The vorticity at which a superconducting ring nucleates in a non-uniform field

The linearized Ginzburg–Landau operator H = (−i∇ − A)² + 4r² acts on the continuum ring 1/3 < r < 1, with ψ = 0 at r = 1/3 and ∂ψ/∂r = 0 at r = 1. The field is B = 4 − 8r², in the hole too, so A_φ = 2r − 2r³. Which angular factor e^(imφ) has the lowest level E, and what is E?

Bounds are rounded outwards (lower ones down, upper ones up). Gaps come from the printed numbers.

The enclosed flux is Φ = 2r² − 2r⁴ quanta, and sector m has the potential (m − Φ)²/r² + 4r². Since 0 ≤ Φ ≤ 0.5, any m < 0 or m > 1 has a higher potential everywhere than the nearer of those two, and can't be lowest. Put r = 1/3 + (2/3)x and call the radial function f(x). For f > 0 obeying the boundary conditions, a sector's lowest level lies within the range of Hf/f (Barta). When its numerator and denominator are expanded in x^j(1 − x)^(n − j), with n the larger degree, Hf/f is a weighted mean of the ratios of their coefficients. Numerical solutions suggest separating the sectors at 6.7.

m = 0: Hf = [−(6561 + 13122x)f″ − 13122f′ + (2320 + 12896x + 20928x² + 2176x³ − 14080x⁴ + 1536x⁵ + 7168x⁶ + 2048x⁷)f]/(2916 + 5832x), with f′(1) = 0.
  f = x(23 − 23x + 21x² − 31x³ + 39x⁴ − 32x⁵ + 15x⁶ − 3x⁷), f′ = 23 − 46x + 63x² − 124x³ + 195x⁴ − 192x⁵ + 105x⁶ − 24x⁷,
  Hf/f = (216949 + 101941x + 812194x² − 3363895x³ + 5369709x⁴ − 4178811x⁵ + 1362072x⁶ − 23688x⁷ − 143856x⁸ + 150560x⁹ − 25408x¹⁰ − 42112x¹¹ + 18688x¹² + 4608x¹³ − 3072x¹⁴)/(33534 + 33534x − 36450x² + 16038x³ − 33534x⁴ + 67068x⁵ − 71442x⁶ + 39366x⁷ − 8748x⁸).
The ratios are 216949/33534 ≈ 6.47, 3139227/503010 ≈ 6.24, 21879786/3451086 ≈ 6.34, 93303267/14400666 ≈ 6.48, 268292743/40895442 ≈ 6.56, 550406447/83706696 ≈ 6.58, 835078947/127487520 ≈ 6.55, 957472794/146915370 ≈ 6.52, 837223479/128834712 ≈ 6.50, 556370613/85607928 ≈ 6.50, 276198660/42448212 ≈ 6.51, 99041211/15236100 ≈ 6.50, 24212277/3744144 ≈ 6.47, 3628233/564246 ≈ 6.43, 255879/39366 ≈ 6.50, all below 6.7.

m = 1: Hf = [−(6561 + 26244x + 26244x²)f″ − (13122 + 26244x)f′ + (18196 − 18752x + 31168x² + 85504x³ + 11008x⁴ − 26624x⁵ + 10240x⁶ + 16384x⁷ + 4096x⁸)f]/(2916 + 11664x + 11664x²).
  f = x(33 − 33x + 42x² − 96x³ + 168x⁴ − 201x⁵ + 157x⁶ − 71x⁷ + 14x⁸), f′ = 33 − 66x + 126x² − 384x³ + 840x⁴ − 1206x⁵ + 1099x⁶ − 568x⁷ + 126x⁸,
  Hf/f = (339600 + 768168x + 2859168x² − 10035009x³ + 12148113x⁴ + 10531779x⁵ − 45688264x⁶ + 46518556x⁷ − 18018832x⁸ + 1916576x⁹ + 882368x¹⁰ − 1731712x¹¹ + 523520x¹² + 324608x¹³ − 188416x¹⁴ − 30720x¹⁵ + 28672x¹⁶)/(48114 + 144342x + 61236x² − 87480x³ − 69984x⁴ + 126846x⁵ + 36450x⁶ − 360126x⁷ + 521964x⁸ − 332424x⁹ + 81648x¹⁰).
The ratios are 339600/48114 ≈ 7.06, 6201768/914166 ≈ 6.78, 55133688/8000046 ≈ 6.89, 300826983/42869574 ≈ 7.02, 1109465724/157608342 ≈ 7.04, 2946237705/421942284 ≈ 6.98, 5890276661/851846706 ≈ 6.91, 9120196362/1324486566 ≈ 6.89, 11080573763/1604581488 ≈ 6.91, 10567409034/1520995806 ≈ 6.95, 7843536378/1125215874 ≈ 6.97, 4468817979/643352706 ≈ 6.95, 1920085074/278966430 ≈ 6.88, 606486933/88774704 ≈ 6.83, 134148393/19570734 ≈ 6.85, 18502020/2672514 ≈ 6.92, 1148175/170586 ≈ 6.73, all above 6.7.

So the ground state has m = 0. Polynomials fitted to flatten Hf/f about the numerical energies, checked exactly, for it and for m = 1, which lies about 0.394 higher:
degree | E ≥ | E ≤ | m = 1 level ≥ | ≤ | E's gap/splitting | seconds
3 | 4 | 15 | 5 | 20 | 28 | 0.004
4 | 5.1 | 10.1 | 4.1 | 14.0 | 13 | 0.01
6 | 6.17 | 6.87 | 6.1 | 7.9 | 1.8 | 0.01
8 | 6.462 | 6.525 | 6.79 | 6.99 | 0.16 | 0.02
11 | 6.4912 | 6.4929 | 6.8833 | 6.8899 | 0.0043 | 0.02
15 | 6.492027 | 6.492039 | 6.886482 | 6.886541 | 3.0e-5 | 0.03
20 | 6.492033288 | 6.492033310 | 6.88651143 | 6.88651157 | 5.6e-8 | 0.06

The candidate sectors' lowest levels are about 6.49203 (m = 0) and 6.88651 (m = 1).

The lowest sector as B is scaled:
factor | m | lower | upper
0.3 | 0 | 6.2351 | 6.2352
0.55 | 0 | 6.2952 | 6.2953
0.85 | 0 | 6.4138 | 6.4139
1 | 0 | 6.4920 | 6.4921
1.1 | 0 | 6.5510 | 6.5512